Consistent marginals for a spin-(½, 5/2) Heisenberg strip with two sites, one triangle and one square per cell

Each cell n ∈ ℤ has spins aₙ and bₙ of lengths ½ and 5/2 (ħ = 1), and

H = Σₙ [aₙ·bₙ + 1.5 aₙ·aₙ₊₁ + aₙ·bₙ₊₁ + bₙ·aₙ₊₂].

Bound the ground-state energy per cell, e, by requiring a cluster's density matrix to look translation invariant.

Gaps and percentages come from the printed, rounded numbers, unless stated otherwise.

On the consecutive sites b₁, a₂, b₂, a₃, b₃ (written b₁…b₃), sharing each term equally among its copies gives

K = (1/2) (a₂·b₂ + a₃·b₃) + (3/2) a₂·a₃ + a₂·b₃ + b₁·a₃,

whose translates add up to H. The lowest sectors of K begin at −4.146 for total spin 9/2 (16 multiplets), −4.236 for 11/2 (12) and −4.31501 for 13/2 (8). So e ≥ −4.3151 (bounds are verified and rounded outwards). Averaged over translations, the true state has the same reduced density matrix (marginal) on b₁a₂b₂ and b₂a₃b₃, and minimizing ⟨K⟩ under that condition raises the bound to −4.2801. To see what matters, each row below requires one more operator to have the same mean on all its copies in the cluster. Each was picked for its gain and simplicity, from up to 13 tried at that step.

operator | copies' means in the previous optimal density matrix | e ≥ | part of the full gain so far | lost if only this row is dropped (from unrounded values)
bₙ·bₙ₊₁ | 5.81, 6.17 | −4.2872 | 80% | 12%
aₙ·bₙ | −1.21, −1.13 | −4.2848 | 87% | 6%
bₙ·aₙ₊₁ | −0.84, −0.95 | −4.2815 | 96% | under 0.1%
(bₙ·bₙ₊₁)² | 36.336, 36.415 | −4.2809 | 98% | 1%
{aₙ₊₁·bₙ, bₙ·bₙ₊₁} (anticommutator) | −11.588, −11.643 | −4.2807 | 98% | 0.6%

The multipliers of these conditions add terms that cancel between translates. Rounded, they give the certificate

K′ = 0.402 a₂·b₂ + 0.598 a₃·b₃ + 1.5 a₂·a₃ + a₂·b₃ + b₁·a₃ − 0.013 b₁·b₂ + 0.013 b₂·b₃ − 0.001 b₁·a₂ + 0.001 b₂·a₃ − 0.009 (b₁·b₂)² + 0.009 (b₂·b₃)² + 0.008 {a₂·b₁, b₁·b₂} − 0.008 {a₃·b₂, b₂·b₃}.

The lowest sectors of K′ begin at −4.264 for total spin 5/2, −4.275 for 11/2 and −4.2809 for 13/2. So e ≥ −4.2809. The last row's −4.2807 uses the multipliers before rounding, and the full −4.2801 uses all the conditions, in separate certificates.

Matrix-product states of bond dimension χ give e ≤ −3.653 (χ = 2), −3.853 (χ = 4), −3.897 (χ = 8) and −3.898 (χ = 16 to 32). The best product state found has −3.375, so the correlation energy is about 0.523. The table's three lower bounds impose no condition, equal means for the terms of H, and equal marginals. The gap from the third to −3.898 is given relative to the correlation energy.

best cluster tried of each length | states | no condition | terms of H | marginals | gap | time
b₁…b₃ | 864 | −4.3151 | −4.300 | −4.2801 | 73% | 0.4 s
a₁…b₃ | 1728 | −4.313 | −4.281 | −4.280 | 73% | 0.6 s
b₁…b₄ | 10368 | −4.106 | −3.951 | −3.925 | 5.2% | 5 s

Hence −3.925 ≤ e ≤ −3.898. The lower bound comes from the marginals on b₁…b₄, by a separate certificate that is not printed. On b₁…b₄, operators outside H close 49% of the gap left at −3.951.

uncertified mean | optimum on 5 spins | on 7 | trial state
aₙ·bₙ | −1.193 | −1.365 | −1.383
aₙ·aₙ₊₁ | 0.173 | 0.185 | 0.197
aₙ·bₙ₊₁ | −1.675 | −1.399 | −1.384
bₙ·aₙ₊₂ | −1.672 | −1.437 | −1.426
bₙ·bₙ₊₁ | 5.865 | 5.973 | 5.974
bₙ·aₙ₊₁ | −0.900 | −1.001 | −1.018
(bₙ·bₙ₊₁)² | 36.272 | 37.046 | 37.062
{aₙ₊₁·bₙ, bₙ·bₙ₊₁} | −11.629 | −13.268 | −13.486

The optimum has entropy 4.07 bits on b₁…b₃ but 4.32 on b₁a₂b₂, a drop that no translation-invariant state can have.

With coefficient g on O = aₙ·bₙ + aₙ·bₙ₊₁ + bₙ·aₙ₊₂, equal marginals within a₁…b₃ and freshly optimized trial states with χ ≤ 16 give:

g | e ≥ | e ≤ | product state | gap | ⟨O⟩ at the optimum | in the trial state
0.25 | −1.137 | −0.988 | −0.812 | 85% | −2.392 | −2.209
0.5 | −2.028 | −1.820 | −1.501 | 65% | −4.405 | −4.051
1 | −4.280 | −3.898 | −3.375 | 73% | −4.539 | −4.193
1.5 | −6.554 | −5.998 | −5.250 | 74% | −4.553 | −4.205
2 | −8.832 | −8.102 | −7.125 | 75% | −4.558 | −4.209